Bounds from closed walks for the Hubbard model on the three-leg ladder at n = 1

Spin-½ electrons move on an infinite one-dimensional lattice with sites A, B and C in each cell. Each cell's bonds, with the far end's cell offset in brackets, are of three types:
  α (legs): A–A(1), C–C(1), with t = 1
  β (legs): B–B(1), with t = 1
  γ (rungs): A–B, B–C, with t = 1.5
Coordination numbers are 3 for A and C, and 4 for B.

  H = −Σ_bonds t T_ij + Σ_sites U d_i,

with T_ij = Σ_σ (c†_iσ c_jσ + h.c.), n_i = n_i↑ + n_i↓ and d_i = n_i↑ n_i↓. Here U = 8. There is n = 1 electron per site, and e is the ground-state energy per site. What do closed walks prove about e and ⟨d⟩?

Bounds are rounded outwards (lower ones down, upper ones up). Gaps come from the printed bounds, as does the percentage after “at least”, which is rounded down.

The Langer–Mattis bound. The lattice is bipartite, so averaging over particle–hole conjugation makes every ⟨n_iσ⟩ = ½. Then b_iσ = (2n_i,−σ − 1)c_iσ has {b, b†} = 1 and ⟨{c, b†}⟩ = 0, so c and b obey Pauli's principle as two orbitals would. Since d = (c†b + b†c)/4 + n_σ/2, H is quadratic in them apart from U/4 per site, and a level ε of the hopping matrix gives the block [[ε, 1], [1, 0]] for each spin. Filling the negative levels gives
  e ≥ 2 − avg √(ε² + 4),
where avg is the mean over that matrix's spectrum. The Fermi sea in a staggered magnetic field ±Δ has ⟨d_i⟩ = ¼ − m_i², m_i being its staggered shift of ⟨n_i↑⟩. With |U|m² ≥ 2Δm − Δ²/|U|,
  e ≤ 2 + Δ²/8 − avg √(ε² + Δ²).

At wave number k the levels solve ε³ + (6 cos k)ε² + (1.5 + 6 cos 2k)ε − 3 cos k + 2 cos 3k = 0. Let w count the walks of j steps to each site, weighted by the product of their t. Then Σw², averaged over the start, is M_2j = avg ε^2j.
  From A (and likewise C), by j:
    1: 1.5 on B; 1 on A(−1), A(1). Σw² = 4.25.
    2: 4.25 on A; 3 on B(−1), B(1); 2.25 on C; 1 on A(−2), A(2). Σw² = 43.125.
    3: 15.75 on B; 9.75 on A(−1), A(1); 6.75 on C(−1), C(1); 4.5 on B(−2), B(2); 1 on A(−3), A(3). Σw² = 571.8125.
    4: 45 on B(−1), B(1); 43.125 on A; 37.125 on C; 17.5 on A(−2), A(2); 13.5 on C(−2), C(2); 6 on B(−3), B(3); 1 on A(−4), A(4). Σw² ≈ 8339.0.
    5: 210.375 on B; 128.125 on A(−1), A(1); 118.125 on C(−1), C(1); 97.5 on B(−2), B(2); 27.5 on A(−3), A(3); 22.5 on C(−3), C(3); 7.5 on B(−4), B(4); 1 on A(−5), A(5). Σw² ≈ 126650.
  From B, by j:
    1: 1.5 on A, C; 1 on B(−1), B(1). Σw² = 6.5.
    2: 6.5 on B; 3 on A(−1), C(−1), A(1), C(1); 1 on B(−2), B(2). Σw² = 80.25.
    3: 16.5 on B(−1), B(1); 15.75 on A, C; 4.5 on A(−2), C(−2), A(2), C(2); 1 on B(−3), B(3). Σw² = 1123.625.
    4: 80.25 on B; 45 on A(−1), C(−1), A(1), C(1); 31 on B(−2), B(2); 6 on A(−3), C(−3), A(3), C(3); 1 on B(−4), B(4). Σw² ≈ 16608.
    5: 246.25 on B(−1), B(1); 210.375 on A, C; 97.5 on A(−2), C(−2), A(2), C(2); 50 on B(−3), B(3); 7.5 on A(−4), C(−4), A(4), C(4); 1 on B(−5), B(5). Σw² ≈ 253050.
Carried on to j = 6, this gives M_2 = (2 × 4.25 + 6.5)/3 = 5, M_4 = (2 × 43.125 + 80.25)/3 = 55.5, M_6 = (2 × 571.8125 + 1123.625)/3 = 755.75, M_8 = 11095.375, M_10 ≈ 168780 and M_12 ≈ 2621100. Numbers marked ≈ are rounded from exact fractions, which the later steps use.

In x = ε², the square root has negative even derivatives and positive odd ones. So Gauss's quadrature overestimates its mean, and Radau's, with an extra node at x = 0, underestimates it.
  One Gauss node, at M_2: e ≥ 2 − √(5 + 4) ≥ −1.0000.
  One Radau node, at M_4/M_2 = 11.1 with weight M_2²/M_4 = 50/111, and Δ = 3.5: 2 + 1.53125 − (61/111) × 3.5 − (50/111)√(11.1 + 12.25) gives e ≤ −0.5688.
More nodes are zeros of the orthogonal polynomials P_(j+1) = εP_j − a_j P_(j−1), with a_j = 5, 6.1, 1397/305, 28615/7747, ≈4.0941, ≈5.0026. An equation with ≈ has rounded coefficients, and the nodes solve the exact one. Each sum is of weight × square root, and its bound is certified from unrounded values.
  Gauss, to M_6: 122x² − 1913x + 2794 = 0 at 1.62997 and 14.05036; 0.72867 × 2.37276 + 0.27133 × 4.24857 ≈ 2.88172, so e ≥ −0.8818.
  Radau, to M_8, Δ = 3.5: 254x² − 4921x + 16231 = 0 at 4.21558 and 15.15844; 0.35260 × 3.50000 + 0.43989 × 4.05778 + 0.20751 × 5.23531 ≈ 4.10546, so e ≤ −0.5742.
  Gauss, to M_10: x³ − 23.468x² + 128.1x − 93.761 ≈ 0 at 0.86354, 6.92470 and 15.67987; 0.56852 × 2.20534 + 0.25773 × 3.30525 + 0.17375 × 4.43620 ≈ 2.87643, so e ≥ −0.8765.
  Radau, to M_12, Δ = 3.5: x³ − 28.471x² + 225.02x − 413.44 ≈ 0 at 2.63390, 9.76913 and 16.06768; 0.27263 × 3.50000 + 0.42241 × 3.85797 + 0.16077 × 4.69245 + 0.14419 × 5.32144 ≈ 4.10555, so e ≤ −0.5743.
Walks of 16 steps give −0.8760 ≤ e ≤ −0.5743, and of 24 or 32 steps give −0.8759 ≤ e ≤ −0.5743, in <0.1 s. By Radau's rule the lower formula is at most −0.8758.

Anderson's bound instead spreads one cell of H − μN over equivalent terms of an operator h on the sites A0 A1 B1 A2 B2 A3, numbered from 1, and takes its lowest level over all particle numbers. Sites are named by position, so B1 is site B of cell 1. The best weights, at μ = 4.02, round to
  h = −0.7(T_12 + T_46)/2 − 1.3 T_24 − T_35 − 3(T_23 + T_45)/2 + 0.02(d_1 + d_6)/2 + 15.98(d_2 + d_4)/2 + 8(d_3 + d_5)/2 − 0.03(n_1 + n_6)/2 − 8.01(n_2 + n_4)/2 − 4.02(n_3 + n_5)/2.
With 0, 1, 2, … electrons the lowest levels are about 0.00, −6.06, −10.91, −13.12, −14.87, −14.891, −14.917, −14.911, −14.906, −13.18, −10.99, −6.16, −0.12. The proved minimum gives e ≥ [−14.9175 + 4.02 × 3]/3 = −0.9525.
Below, U varies, and the best bounds' gap is relative to |upper bound|.
U | Langer–Mattis | cluster | upper bound | gap
2 | −1.4593 | −1.6731 | −1.3428 | 8.7%
4 | −1.2041 | −1.3594 | −0.9634 | 25%
8 | −0.8759 | −0.9525 | −0.5743 | 53%
16 | −0.5466 | −0.5662 | −0.3053 | 79%
32 | −0.3003 | −0.3012 | −0.1552 | 93%
The cluster is better in no row. At large U the two formulas tend to −10/|U| and −5/|U|.

At U = 8, a matrix-product state of bond dimension 100 improves the upper bound to −0.6754, so at least 33% of the gap between the two 32-step bounds lies on the upper side. Thus −0.8759 ≤ e ≤ −0.6754. The lower bound comes from walks of 32 steps, by a separate certificate that is not shown. Since e is concave in U with slope ⟨d⟩, the chord to U = 16 gives ⟨d⟩ ≥ (−0.5466 + 0.6754)/8 ≥ 0.016, and that to U = 2 gives ⟨d⟩ ≤ (−0.6754 + 1.4593)/6 ≤ 0.131. Uncertified, the lower formula's slope is 0.062, and the best trial state has 0.064.